A particle in a polyiamond of 31 triangles

·· ▼A ▲B ·· ▲C ▼D ·· ··
·· ▲E ▼F ▲G ▼H ▲I ▼J ▲K
·· ▼L ▲M ▼N ▲O ▼P ▲Q ··
▼R ▲S ▼T ▲U ▼V ▲W ▼X ▲Y
▲Z ▼a ▲b ▼c ▲d ▼e ·· ··

These equilateral triangles of side 1 are joined along their common edges. Bound the lowest eigenvalue λ₁ of the continuum −∇² with hard walls. How much must be known about the higher levels?

Bounds are rounded outwards (lower ones down, upper ones up), and the tabulated levels μ are rounded down and Ritz values up. Gaps come from the printed bounds.

The area is 31√3/4, so Faber–Krahn gives λ₁ ≥ 1.353. Along the three lattice directions, chord lengths ℓ are at most (5, 5, 4) in G; (5, 4, 4) in H, T and V; (4, 4, 4) in I and U. Each chord costs at least π²/ℓ², |∇ψ|² is 2/3 of the three squared derivatives' sum, and no triangle, listed or not, has a smaller Σ1/ℓ² than the first, so λ₁ ≥ (2π²/3)(1/25 + 1/25 + 1/16) ≥ 0.9376.

Crouzeix–Raviart functions are linear on each triangle and match only at edge midpoints. Their lowest level μ obeys μu = 16u − 4s, where s sums u over the other edges of an edge's two triangles. By Collatz–Wielandt, the largest s/u for any positive u on the 36 inner edges bounds μ from below:

edge | u | s | s/u ≤
AB | 6 | 21 | 3.500
BF | 21 | 6 + 24 + 46 = 76 | 3.620
CD | 9 | 29 | 3.223
CH | 29 | 9 + 52 + 44 = 105 | 3.621
EF | 24 | 21 + 18 + 46 = 85 | 3.542
EL | 18 | 24 + 41 = 65 | 3.612
FG | 46 | 21 + 24 + 52 + 67 = 164 | 3.566
GH | 52 | 29 + 46 + 67 + 44 = 186 | 3.577
GN | 67 | 46 + 52 + 68 + 76 = 242 | 3.612
HI | 44 | 29 + 52 + 28 + 49 = 158 | 3.591
IJ | 28 | 44 + 49 + 8 = 101 | 3.608
IP | 49 | 44 + 28 + 66 + 39 = 177 | 3.613
JK | 8 | 28 | 3.500
LM | 41 | 18 + 68 + 61 = 147 | 3.586
MN | 68 | 67 + 41 + 61 + 76 = 245 | 3.603
MT | 61 | 41 + 68 + 48 + 63 = 220 | 3.607
NO | 76 | 67 + 68 + 66 + 74 = 275 | 3.619
OP | 66 | 49 + 76 + 74 + 39 = 238 | 3.607
OV | 74 | 76 + 66 + 68 + 58 = 268 | 3.622
PQ | 39 | 49 + 66 + 26 = 141 | 3.616
QX | 26 | 39 + 37 + 18 = 94 | 3.616
RS | 21 | 48 + 28 = 76 | 3.620
ST | 48 | 61 + 21 + 28 + 63 = 173 | 3.605
Sa | 28 | 21 + 48 + 13 + 19 = 101 | 3.608
TU | 63 | 61 + 48 + 68 + 51 = 228 | 3.620
UV | 68 | 74 + 63 + 51 + 58 = 246 | 3.618
Uc | 51 | 63 + 68 + 27 + 26 = 184 | 3.608
VW | 58 | 74 + 68 + 37 + 31 = 210 | 3.621
WX | 37 | 26 + 58 + 31 + 18 = 133 | 3.595
We | 31 | 58 + 37 + 16 = 111 | 3.581
XY | 18 | 26 + 37 = 63 | 3.500
Za | 13 | 28 + 19 = 47 | 3.616
ab | 19 | 28 + 13 + 27 = 68 | 3.579
bc | 27 | 51 + 19 + 26 = 96 | 3.556
cd | 26 | 51 + 27 + 16 = 94 | 3.616
de | 16 | 31 + 26 = 57 | 3.563

So μ ≥ 16 − 4×134/37 = 56/37, from OV. Liu's bound 1/λ₁ ≤ 1/μ + (0.1893h)² allows for what such functions miss on triangles of side h. With h = 1 it gives λ₁ ≥ 1.435. From above, take a continuous piecewise linear ψ with these values on the lattice with h = 1/2, where dots lie on the wall:

     ·   ·   ·       ·   ·   ·
       ·   0   ·   ·   1   ·
         ·   3   ·   3   ·   ·   ·
       ·   5   8   9   8   3   1   ·
     ·   5  11  15  15  10   ·   ·   ·
       ·   9  17  19  17   9   ·
 ·   ·   ·  13  20  20  15   7   ·
   ·   3   9  16  19  16   9   3   ·
     ·   6  11  14  13   8   ·   ·   ·
   ·   2   5   7   8   6   ·
 ·   ·   ·   ·   ·   ·   ·

With Σψ² = 5120 and Σψψ′ = 13501 over neighbouring pairs, λ₁ ≤ 32(15360 − 13501)/(15360 + 13501) ≤ 2.062. On finer meshes, the same two methods give:

h | edges | μ | lower | upper | gap/upper | time
1/2 | 165 | 1.7542 | 1.727 | 2.050 | 16% | 10 ms
1/4 | 702 | 1.8279 | 1.820 | 1.941 | 6.2% | 20 ms
1/8 | 2892 | 1.85797 | 1.856 | 1.903 | 2.5% | 50 ms
1/16 | 11736 | 1.870 | 1.869 | 1.889 | 1.1% | 0.5 s (also bounding λ₂ to λ₅)

The finest mesh also proves λ₂ ≥ ρ = 4.03. For a normalized trial state u of energy Λ < ρ and a field σ with div σ = −Λu, let η² = ∫|σ − ∇u|². Lehmann–Goerisch gives 1/λ₁ ≤ 1/Λ + ρη²/(Λ²(ρ − Λ)).

degree | triangles | η² | lower | upper Λ | gap/upper | time
2 | 124 | 0.035 | 1.839 | 1.904 | 3.4% | 20 ms
4 | 124 | 0.0092 | 1.867 | 1.885 | 0.95% | 20 ms
2 | 272, graded | 0.00475 | 1.8744 | 1.88337 | 0.48% | 20 ms
4 | 420, graded | 4.3×10⁻⁵ | 1.879177 | 1.879258 | 0.0043% | 50 ms

Keep degree 4 without grading, whose lowest Ritz values are 1.885, 4.066, 5.073 and 7.160. With n states, ρ must bound level n + 1 and exceed the n-th of these.

n | source of ρ | ρ | λ₁ ≥ | gap/1.885
1 | two equal discs (Krahn–Szegő) | 2.70 | 1.855 | 1.6%
1 | h = 1/2 | 3.63 | 1.866 | 1.0%
1 | h = 1/4 | 3.90 | 1.867 | 0.95%
1 | h = 1/16 | 4.03 | 1.867 | 0.95%
2 | h = 1/16 | 5.03 | 1.870 | 0.80%
4 | h = 1/16 | 7.99 | 1.872 | 0.69%